Two strictly correlated electrons in a triple dot

In continuous three-dimensional space, the density ρ is a sum of normalized Gaussians ∝ exp(−a|r − R|²) with centres R on the z axis: weight 0.75 with a = 1 at z = 0, weight 1 with a = 0.5 at z = 2.5 and weight 0.25 with a = 1 at z = 5.5. At distance d the two electrons repel with 1/d. V is the least mean repulsion of any plan, a joint distribution of their positions with density ρ.

Bounds on V are rounded outwards (lower ones down, upper ones up). Percentages come from the printed numbers.

Let s be the distance from the z axis. Each electron has ⟨z⟩ = 1.938, a variance of 3.90 in z, and ⟨s²⟩ = 1.50. The mean d² is at most about 4(3.90 + 1.50), which would need a fixed centre of mass. As 1/d is falling and convex in d², V ≥ 0.2151, which misses by 11% of V (in percentages, the best upper bound below stands for V). Independent electrons would repel by 0.468 (uncertified).

Putting them on opposite sides of the axis keeps ρ and maximizes d² = (z − z′)² + (s + s′)², which leaves a transport problem in the half-plane of (z, s). On a mesh, a plan that pairs cells gives an upper bound. A bilinear Kantorovich potential with u(r) + u(r′) ≤ 1/d everywhere gives V ≥ ∫ρu. Both allow for the curvature of 1/d, at most 2/d³, inside the cells, and for the density beyond the mesh.
cells | V ≥ | V ≤ | gap/V | time
18×6 | 0.2162 | 0.2449 | 12% | 0.2 s
30×10 | 0.2359 | 0.2425 | 2.7% | 0.5 s
48×16 | 0.23980 | 0.24170 | 0.79% | 3 s
72×24 | 0.24074 | 0.24144 | 0.29% | 23 s
108×36 | 0.241042 | 0.241331 | 0.12% | 280 s

Moving the dots, with their shapes fixed (72×24 cells):
centres | V ≥ | V ≤
0, 0.625, 1.375 | 0.3498 | 0.3512
0, 1.25, 2.75 | 0.3118 | 0.3129
0, 3.75, 8.25 | 0.1916 | 0.1921

The rest is uncertified, from the finest mesh. For an electron at a given z, the table has the density per unit length, the mean number to its left, its partner's mean position and distance, u on and off the axis, and half the Hartree potential on the axis, which an independent partner would give. Only the potentials' slopes are comparable.
z | per length | number to the left | partner's z | distance | u, s = 0 | u, s = 1 | ½v_H
−1 | 0.16 | 0.06 | 2.5 | 3.8 | 0.091 | 0.075 | 0.48
0 | 0.44 | 0.38 | 3.5 | 4.2 | 0.149 | 0.133 | 0.64
1 | 0.29 | 0.76 | 4.2 | 4.4 | 0.189 | 0.176 | 0.63
2 | 0.36 | 1.06 | 0.4 | 3.8 | 0.224 | 0.195 | 0.61
3 | 0.35 | 1.44 | −0.05 | 3.9 | 0.159 | 0.142 | 0.56
4 | 0.14 | 1.69 | 0.2 | 4.3 | 0.098 | 0.088 | 0.46
5 | 0.13 | 1.80 | 0.5 | 4.8 | 0.051 | 0.043 | 0.40
6 | 0.11 | 1.94 | 1.2 | 5.0 | 0.011 | 0.005 | 0.34

The plan has a correlation coefficient of −0.58 along the axis and −0.86 across it. Its mean d² is 17.86, against the limit of 21.6, and d has mean 4.198 and spread 0.49. With 0.83 electrons below z = 1.25, both lie on one side of it with probability 0.17; the least possible is 0.17, and independence gives 0.51.